Gap of a frustration-free condensate with 4 modes

N bosons with annihilators a, b, c, d have the Hamiltonian H/N, where H = B₁†B₁ + B₂†B₂ + B₃†B₃ + B₄†B₄ + B₅†B₅ + B₆†B₆ + B₇†B₇ and
B₁ = a² − bd
B₂ = a² − d²
B₃ = ab − d²
B₄ = ac − c²
B₅ = ad − b²
B₆ = ad − bd
B₇ = bc − c²
Bound the least nonzero level Δ as N → ∞.

All bounds are rounded outwards (lower ones down, upper ones up). The percentage width comes from the printed bounds.

H is a sum of positive terms hᵢⱼ, one for each pair of particles. On monomials in the creation operators it acts by differentiation, and is an integer matrix. Two particles: H = [[4,0,0,0,−1,−2], [0,1,0,0,0,−2], [0,0,2,−2,−1,0], [0,0,−1,2,0,0], [−2,0,−1,0,2,0], [−2,−1,0,0,0,4]] on a²,ab,ad,b²,bd,d²; H = [[1,0,−2], [0,1,−2], [−1,−1,4]] on ac,bc,c²; and H = 0 on any other pair. So a pair term has norm at most 6.425.

Upper bounds. A condensate φ on which every B vanishes has zero energy. Move one boson to an eigenvector of the weighted sum of ∇B∇Bᵀ/|φ|². That state is an eigenstate of H/N up to an error of order 1/√N, so each nonzero eigenvalue x is at least Δ. For example, by amplitudes a:b:c:d,
1:1:0:1 has [[11,−4,0,−7], [−4,7,0,−3], [0,0,2,0], [−7,−3,0,10]]/3, x(3x − 2)(3x² − 28x + 61) = 0, so Δ ≤ 2/3.
1:1:1:1 has [[12,−4,−1,−7], [−4,8,−1,−3], [−1,−1,2,0], [−7,−3,0,10]]/4, x(4x³ − 32x² + 70x − 33) = 0, so Δ ≤ 0.6477.

Lower bounds. H² sums products of pair terms that coincide (≥ 0), share one particle (T) or are disjoint (R ≥ 0). If T + tR ≥ κH for n particles and some fixed t, averaging over the n-subsets of N particles gives T + tR(n − 3)/(N − 3) ≥ κH(N − 2)/(n − 2). For large N the left side is at most H², so Δ ≥ κ/(n − 2). For n = 3, κ is the least generalized eigenvalue away from the zero mode. On the classes of connected states on which H acts:
a³,a²b,a²d,ab²,abd,ad²,b³,b²d,bd²,d³: H = [[12,0,0,0,−1,−2,0,0,0,0], [0,6,0,0,0,−2,0,−2,−2,0], [0,0,8,−2,−1,0,0,0,−2,−6], [0,0,−2,4,0,0,0,0,−2,0], [−6,0,−2,0,5,0,−6,−2,0,−6], [−6,−2,0,0,0,8,0,−2,−2,0], [0,0,0,0,−1,0,6,0,0,0], [0,−2,0,0,−1,−2,0,6,0,0], [0,−2,−2,−2,0,−2,0,0,8,0], [0,0,−2,0,−1,0,0,0,0,12]], T = [[96,0,0,0,−11,−24,6,6,4,6], [0,20,4,0,1,−10,0,−8,−8,0], [0,4,50,−12,−5,2,6,2,−16,−66], [0,0,−12,12,1,4,0,0,−10,12], [−66,2,−10,2,30,12,−42,−14,4,−60], [−72,−10,2,4,6,52,0,−16,−20,0], [6,0,2,0,−7,0,24,0,0,6], [18,−8,2,0,−7,−16,0,26,2,6], [12,−8,−16,−10,2,−20,0,2,44,0], [6,0,−22,4,−10,0,6,2,0,96]], κ = 0.9792
a²c,abc,ac²,acd,b²c,bc²,bcd,c³,c²d,cd²: H = [[6,0,−2,0,0,0,−1,0,0,−2], [0,3,−2,0,0,−2,0,0,0,−2], [−2,−1,6,0,0,0,0,−6,0,0], [0,0,0,3,−2,0,−1,0,−2,0], [0,0,0,−1,4,−2,0,0,0,0], [0,−1,0,0,−2,6,0,−6,0,0], [−2,0,0,−1,0,0,3,0,−2,0], [0,0,−2,0,0,−2,0,12,0,0], [0,0,0,−1,0,0,−1,0,4,0], [−2,−1,0,0,0,0,0,0,0,4]], T = [[18,0,−14,0,0,0,−3,12,2,−4], [0,6,−8,0,0,−8,0,24,0,−4], [−14,−4,28,0,0,10,2,−78,0,6], [0,0,0,4,−6,4,−2,0,−2,0], [0,0,0,−3,10,−10,0,12,2,0], [0,−4,10,2,−10,28,0,−78,0,2], [−6,0,4,−2,0,0,4,0,−2,0], [4,4,−26,0,4,−26,0,108,0,0], [2,0,0,−1,2,0,−1,0,0,0], [−4,−2,6,0,0,2,0,0,0,0]], 57κ⁹ − 1018κ⁸ + 5333κ⁷ − 7056κ⁶ − 19073κ⁵ + 60594κ⁴ − 39193κ³ − 29128κ² + 38876κ − 9168 = 0, κ = −2.144
That proves nothing.

Lower bounds on Δ as n grows. Knabe's version uses only the n-particle gap ε and the pair term's norm, and the other columns are κ/(n − 2):
n | largest matrix | gap ε of H ≥ | Knabe (ε − 6.425)/(n − 2) | t = 0 | t = 1 | t = 100 | seconds
3 | 10 | 0.802 | none | fails (≈ −2.1) | fails (≈ −2.1) | fails (≈ −2.1) | 0.02
4 | 20 | 2.398 | none | fails (≈ −1.0) | fails (≈ −0.55) | fails (≈ −0.25) | 0.02
5 | 35 | 4.404 | none | fails (≈ −0.47) | fails (≈ −0.15) | fails (≈ −0.037) | 0.03
7 | 84 | 4.936 | none | fails (≈ −0.063) | fails (≈ −0.013) | 0.134 | 0.06
10 | 220 | 5.473 | none | fails (≈ −0.0062) | 0.0588 | 0.287 | 0.2

So 0.287 ≤ Δ ≤ 0.6477, a width of 56% of the upper bound. A worst state (uncertified) at n = 10, t = 100 has mean composition 26:25:23:26%, against 25:25:25:25% for the best condensate above.